Onsager's bound for 200 ions in a round harmonic trap

200 classical point ions move in three dimensions, each of charge q = 1. A pair at distance r has the energy qq′/r, and the trap gives each particle ρ²/2, where ρ is its distance from the centre. Enclose the lowest energy E₀.

Bounds are rounded outwards (lower ones down, upper ones up). Gaps come from the printed bounds.

Onsager's idea is to smear each charge over a ball of radius a. By Newton's theorem that can only lower the repulsions, and it adds the self-energy 3q²/(5a). The result is a charged fluid, whose energy is convex in its density, so it can't lie below the fluid's equilibrium.

The fluid. A layer that encloses the charge y balances at ρ³ = y, and adds (3/2)(y²)^(1/3) per unit charge, whose integral is 0.9(y⁵)^(1/3). Here y runs from 0 to 200, so ρ runs from 0 to 5.848 and the energy is 6155.91.

Smearing also raises a particle's trap energy by (3/10)qa². The two costs are least at a³ = q, when the ball has the fluid's density, and then total 0.9q²/a. So a = 1, and with the unrounded a each particle costs 0.9. Subtracting 180.00 gives E₀ ≥ 5975.91.

The best of 127 numerical descents gives 5975.91 ≤ E₀ ≤ 5978.24. Its particles lie at these ρ:
fluid | crystal | 2a | median distance to the nearest particle
0.00–5.85 | 1 at 0.01, 20 at 1.90–2.32, 60 at 3.41–4.18, 119 at 5.03–5.20 | 2.00 | 1.64

Overlapping balls account for 19.7% of the gap (uncertified, from unrounded values): 813 pairs within 2.00, the closest at 1.56. The rest is the smeared crystal's energy above the fluid's. Relative to the correlation energy, 177.7, by which the crystal undercuts the 6155.91 of the fluid, the gap is 1.3%. Other shapes, each at its best size, do no better:
smearing | lower bound | gap
hollow spheres | 5966.9 | 6.4%
Gaussian clouds | 5969.80 | 4.7%

By the virial theorem the trap holds a third of E₀, so in any ground state its energy is between 1991.97 and 1992.75, and the root-mean-square ρ between 4.4631 and 4.4641.